The Jordan–Wigner solution of an XY model with three-spin terms on a pentagon

Each site has a spin ½ with Pauli matrices X, Y, Z, and a string is a product of these. Enclose the lowest eigenvalue E₀ of
  (a) H = −X₁X₂ − X₂X₃ − X₃X₄ − X₄X₅ − X₁X₅ + 2Y₁Y₂ + 2Y₂Y₃ + 2Y₃Y₄ + 2Y₄Y₅ + 2Y₁Y₅ + 2X₁Z₂X₃ + 2X₂Z₃X₄ + 2X₃Z₄X₅ + 2X₁X₄Z₅ + 2Z₁X₂X₅
  (b) H = −X₁X₂ − X₂X₃ − X₃X₄ − X₄X₅ − X₁X₅ − Y₁Y₂ − Y₂Y₃ − Y₃Y₄ − Y₄Y₅ − Y₁Y₅ + 2X₁Z₂X₃ + 2X₂Z₃X₄ + 2X₃Z₄X₅ + 2X₁X₄Z₅ + 2Z₁X₂X₅
  (c) H = −X₁X₂ − X₂X₃ − X₃X₄ − X₄X₅ − X₁X₅ − Y₁Y₂ − Y₂Y₃ − Y₃Y₄ − Y₄Y₅ − Y₁Y₅ − X₁Z₂X₃ − X₂Z₃X₄ − X₃Z₄X₅ − X₁X₄Z₅ − Z₁X₂X₅

Bounds, including intermediate ones, are rounded outwards (lower ones down, upper ones up). Percentages come from the rounded numbers as printed.

(a) Let aⱼ = Z₁⋯Zⱼ₋₁Xⱼ and bⱼ = Z₁⋯Zⱼ₋₁Yⱼ, which all anticommute and square to 1. The parity Π = Z₁Z₂Z₃Z₄Z₅ commutes with H. Then X₁X₂ = ia₂b₁, X₂X₃ = ia₃b₂, X₃X₄ = ia₄b₃, X₄X₅ = ia₅b₄, X₁X₅ = −ia₁b₅Π, Y₁Y₂ = ia₁b₂, Y₂Y₃ = ia₂b₃, Y₃Y₄ = ia₃b₄, Y₄Y₅ = ia₄b₅, Y₁Y₅ = −ia₅b₁Π, X₁Z₂X₃ = ia₃b₁, X₂Z₃X₄ = ia₄b₂, X₃Z₄X₅ = ia₅b₃, X₁X₄Z₅ = −ia₁b₄Π, Z₁X₂X₅ = −ia₂b₅Π. So H = Σ Mⱼₖ iaⱼbₖ in each sector. Rotating the a's and the b's separately makes M diagonal, so the levels are Σ ±ε over its singular values ε. The level −Σε has Π = sign det M, and each change of a sign flips Π.

For Π = 1, M = [[0, 2, 0, −2, 1], [−1, 0, 2, 0, −2], [2, −1, 0, 2, 0], [0, 2, −1, 0, 2], [−2, 0, 2, −1, 0]] and MMᵀ = [[9, −2, −6, 6, 2], [−2, 9, −2, −6, 6], [−6, −2, 9, −2, −6], [6, −6, −2, 9, −2], [2, 6, −6, −2, 9]], with characteristic polynomial x⁵ − 45x⁴ + 610x³ − 2370x² + 3485x − 1681 = (x − 1)(x² − 22x + 41)². Its roots x = ε² give
  ε² = 1, so ε = 1
  ε² = 11 − 4√5, so 1.433 < ε < 1.434, twice
  ε² = 11 + 4√5, so 4.465 < ε < 4.466, twice
As det M = 41, no mode need be excited. The lowest level is at least −1 − 1.434 − 1.434 − 4.466 − 4.466 = −12.8 and at most −12.796.

For Π = −1, M = [[0, 2, 0, 2, −1], [−1, 0, 2, 0, 2], [2, −1, 0, 2, 0], [0, 2, −1, 0, 2], [2, 0, 2, −1, 0]] and MMᵀ = [[9, −2, 2, 2, −2], [−2, 9, −2, 2, 2], [2, −2, 9, −2, 2], [2, 2, −2, 9, −2], [−2, 2, 2, −2, 9]], with characteristic polynomial x⁵ − 45x⁴ + 770x³ − 6210x² + 23485x − 33489 = (x − 9)(x² − 18x + 61)². Its roots x = ε² give
  ε² = 9, so ε = 3
  ε² = 9 − 2√5, so 2.127 < ε < 2.128, twice
  ε² = 9 + 2√5, so 3.67 < ε < 3.671, twice
As det M = 183, the lowest mode must be excited. The lowest level is at least −2.128 − 3 − 3.671 − 3.671 + 2.127 = −10.343 and at most −10.339.

So −12.800 ≤ E₀ ≤ −12.796, and the ground state has Π = 1. The term-by-term bound, −25, is 95% deeper than this lower bound.

(b) For Π = 1, M = [[0, −1, 0, −2, 1], [−1, 0, −1, 0, −2], [2, −1, 0, −1, 0], [0, 2, −1, 0, −1], [1, 0, 2, −1, 0]] and MMᵀ = [[6, −2, 3, −3, 2], [−2, 6, −2, 3, −3], [3, −2, 6, −2, 3], [−3, 3, −2, 6, −2], [2, −3, 3, −2, 6]], with characteristic polynomial x⁵ − 30x⁴ + 295x³ − 1290x² + 2585x − 1936 = (x − 16)(x² − 7x + 11)². Its roots x = ε² give
  ε² = 16, so ε = 4
  ε² = 7/2 − √5/2, so 1.543 < ε < 1.544, twice
  ε² = 7/2 + √5/2, so 2.148 < ε < 2.149, twice
As det M = 44, no mode need be excited. The lowest level is at least −1.544 − 1.544 − 2.149 − 2.149 − 4 = −11.386 and at most −11.382.

For Π = −1, M = [[0, −1, 0, 2, −1], [−1, 0, −1, 0, 2], [2, −1, 0, −1, 0], [0, 2, −1, 0, −1], [−1, 0, 2, −1, 0]] and MMᵀ = [[6, −2, −1, −1, −2], [−2, 6, −2, −1, −1], [−1, −2, 6, −2, −1], [−1, −1, −2, 6, −2], [−2, −1, −1, −2, 6]], with characteristic polynomial x⁵ − 30x⁴ + 335x³ − 1650x² + 3025x = x(x² − 15x + 55)². Its roots x = ε² give
  ε² = 0, so ε = 0
  ε² = 15/2 − √5/2, so 2.526 < ε < 2.527, twice
  ε² = 15/2 + √5/2, so 2.935 < ε < 2.936, twice
As det M = 0, a zero mode fixes the parity at no cost. The lowest level is at least −2.527 − 2.527 − 2.936 − 2.936 = −10.926 and at most −10.922.

So −11.386 ≤ E₀ ≤ −11.382, and the ground state has Π = 1. The term-by-term bound, −20, is 76% deeper than this lower bound.

(c) For Π = 1, M = [[0, −1, 0, 1, 1], [−1, 0, −1, 0, 1], [−1, −1, 0, −1, 0], [0, −1, −1, 0, −1], [1, 0, −1, −1, 0]] and MMᵀ = [[3, 1, 0, 0, −1], [1, 3, 1, 0, 0], [0, 1, 3, 1, 0], [0, 0, 1, 3, 1], [−1, 0, 0, 1, 3]], with characteristic polynomial x⁵ − 15x⁴ + 85x³ − 225x² + 275x − 121 = (x − 1)(x² − 7x + 11)². Its roots x = ε² give
  ε² = 1, so ε = 1
  ε² = 7/2 − √5/2, so 1.543 < ε < 1.544, twice
  ε² = 7/2 + √5/2, so 2.148 < ε < 2.149, twice
As det M = 11, no mode need be excited. The lowest level is at least −1 − 1.544 − 1.544 − 2.149 − 2.149 = −8.386 and at most −8.382.

For Π = −1, M = [[0, −1, 0, −1, −1], [−1, 0, −1, 0, −1], [−1, −1, 0, −1, 0], [0, −1, −1, 0, −1], [−1, 0, −1, −1, 0]] and MMᵀ = [[3, 1, 2, 2, 1], [1, 3, 1, 2, 2], [2, 1, 3, 1, 2], [2, 2, 1, 3, 1], [1, 2, 2, 1, 3]], with characteristic polynomial x⁵ − 15x⁴ + 65x³ − 105x² + 55x − 9 = (x − 9)(x² − 3x + 1)². Its roots x = ε² give
  ε² = 9, so ε = 3
  ε² = 3/2 − √5/2, so 0.618 < ε < 0.619, twice
  ε² = 3/2 + √5/2, so 1.618 < ε < 1.619, twice
As det M = −3, no mode need be excited. The lowest level is at least −0.619 − 0.619 − 1.619 − 1.619 − 3 = −7.476 and at most −7.472.

So −8.386 ≤ E₀ ≤ −8.382, and the ground state has Π = 1. The term-by-term bound, −15, is 79% deeper than this lower bound.